⁷³Br in the p3/2–f5/2–p1/2 shell model with a surface delta force, spin 1/2

⁷³Br is modelled as seven protons and ten neutrons outside an inert ⁵⁶Ni core, in the finite basis of the orbits 1p3/2, 0f5/2 and 1p1/2 at ε = 0, 0.8 and 1.1 MeV. They interact only through the surface delta force −4πA δ(Ω₁₂), with all radial integrals set to 1 and A = 0.2 MeV for pairs of isospin 0 and 0.25 MeV for isospin 1. Bound E, the lowest of the 572 levels with spin I = 1/2.

Bounds are rounded outwards (lower ones down, upper ones up). Gaps come from the printed numbers, and each set of other percentages is rounded to sum to 100%, counting any unlisted rest.

Diagonal elements of the interaction V, in MeV:
p3/2–p3/2, J = 0…3: −0.50, −0.24, −0.10, −0.24
p3/2–f5/2, J = 1…4: −0.72, −0.29, −0.15, −0.29 (T = 0) and 0, −0.09, 0, −0.29 (T = 1)
p3/2–p1/2, J = 1, 2: −0.40, −0.24 (T = 0) and 0, −0.20 (T = 1)
f5/2–f5/2, J = 0…5: −0.75, −0.33, −0.17, −0.18, −0.07, −0.29
f5/2–p1/2, J = 2, 3: −0.16, −0.40 (T = 0) and −0.30, 0 (T = 1)
p1/2–p1/2, J = 0, 1: −0.25, −0.20
Between J = 0 pairs in p3/2, f5/2, p1/2, V ≈ [−0.50, −0.61, −0.35; −0.61, −0.75, −0.43; −0.35, −0.43, −0.25].

Average over all determinants of protons (p3/2)⁴ (f5/2)³, neutrons (p3/2)⁴ (f5/2)⁶. Pair counts times means of the unrounded V, isospin 0 then 1, are 10·(−0.2400) + 18·(−0.1667) for p3/2–p3/2, 18·(−0.3000) + 54·(−0.1250) for p3/2–f5/2 and 10.5·(−0.2571) + 25.5·(−0.1500) for f5/2–f5/2. With Σε = 7.2, this centroid, taken without regard to spin, is −16.88.

H is the sum over 136 pairs of V + (ε₁ + ε₂)/16, whose lowest eigenvalues, with their (J, T), are at least −1.430 (0, 1), −1.129 (1, 0), −0.777 (2, 1) and −0.635 (1, 0). So E ≥ 136·(−1.430) ≥ −194.48. By Sasaki's bound one pair state holds at most (17 − 1)/2 = 8 pairs, so filling the multiplets gives E ≥ 24·(−1.430) + 24·(−1.129) + 88·(−0.777) ≥ −129.80.

Minimizing ⟨H⟩ over two-body density matrices that obey necessary conditions gives a lower bound. Coupled to good angular momentum, the matrix has 63 entries, with ⟨I²⟩ = 3/4 and ⟨T²⟩ ≥ 15/4. D, Q and G require ⟨O†O⟩ ≥ 0 for O = aa, a†a† and a†a, and T1 and T2 require ⟨O†O + OO†⟩ ≥ 0 for a†a†a† and a†a†a, in blocks labelled by the rank and isospin of O. Where a row's optimum clearly violates a block not yet imposed, one is named. The last row gives up isospin averaging, to fix exactly Z = 7 valence protons.
conditions | blocks, largest size | E ≥ | gap | violated eigenvalue | time
D | 10, 5 | −121.76 | 4216% | G(1, 0): −12 | 30 ms
DQ | 20, 5 | −33.13 | 569% | G(1, 0): −2.5 | 40 ms
DG | 22, 8 | −22.86 | 146% | Q(2, 0): −0.22 | 50 ms
DQG | 32, 8 | −22.02 | 112% | T2(1/2, 1/2): −0.21 | 70 ms
+T1 | 45, 22 | −21.96 | 109% | T2(3/2, 1/2): −0.18 | 0.2 s
+T2 | 60, 66 | −20.67 | 56% | – | 0.9 s
+sharp Z | 64, 130 | −20.06 | 31% | – | 14 s
From above, diagonalization (6,457 states, 1 s) gives −19.31. So −20.06 ≤ E ≤ −19.31 MeV, with the lower bound from the +sharp Z row, whose own certificate isn't printed. Gaps to that upper bound are shares of 2.43 MeV, the trial state's gain below the centroid.

In the trial state, the DQG certificate's squares make up its gap of 2.71 MeV (G 80%, Q 20%). Of its 12 G blocks, these matter most. Listed, from unrounded values, are the lowest eigenvalue at the DQ optimum, the MeV lost if the block is dropped, its squares' value in the trial state, and the main transitions in its leading square.
block | eigenvalue | loss | value | transitions
(1, 0) | −2.50 | 1.5 | 0.22 | 53% f5/2→p3/2, 18% p3/2→p3/2, 14% p3/2→f5/2
(3, 0) | −1.08 | 1.0 | 0.51 | 34% p1/2→f5/2, 23% f5/2→f5/2, 18% f5/2→p3/2
(2, 0) | −1.43 | 0.55 | 0.39 | 41% f5/2→p3/2, 26% p1/2→p3/2, 11% p3/2→f5/2
(2, 1) | −0.27 | 0.30 | 0.56 | 32% p1/2→p3/2, 17% p1/2→f5/2, 14% f5/2→f5/2
(1, 1) | −0.66 | 0.092 | 0.37 | 43% f5/2→p3/2, 19% f5/2→f5/2, 16% p3/2→f5/2

The orbits' occupations (uncertified), and the number of pairs in the fullest J = 0 isotriplet:
optimum | p3/2 | f5/2 | p1/2 | pairs
DQ | 6.54 | 8.46 | 2.00 | 15.43
DQG | 6.66 | 8.21 | 2.13 | 3.61
+T1 | 6.56 | 8.20 | 2.25 | 3.39
+T2 | 7.18 | 7.94 | 1.88 | 3.04
diagonalization | 7.26 | 7.66 | 2.08 | 2.76

The lowest level of each of these spins, with the same H, has these two lower bounds and upper bound:
I | DQG | +T2, proton number fixed exactly | E ≤
1/2 | −22.02 | −20.06 | −19.31
3/2 | −21.95 | −19.97 | −19.20
5/2 | −21.83 | −19.81 | −19.26
7/2 | −21.65 | −19.58 | −18.79
9/2 | −21.41 | −19.26 | −18.67
11/2 | −21.11 | −18.87 | −18.14
13/2 | −20.75 | −18.38 | −17.77
These figures can't order I = 3/2, 5/2 or 7/2 against I = 1/2. Above the I = 1/2 level, I = 9/2 lies at 0.05 to 1.39, I = 11/2 lies at 0.44 to 1.92 and I = 13/2 lies at 0.93 to 2.29 MeV.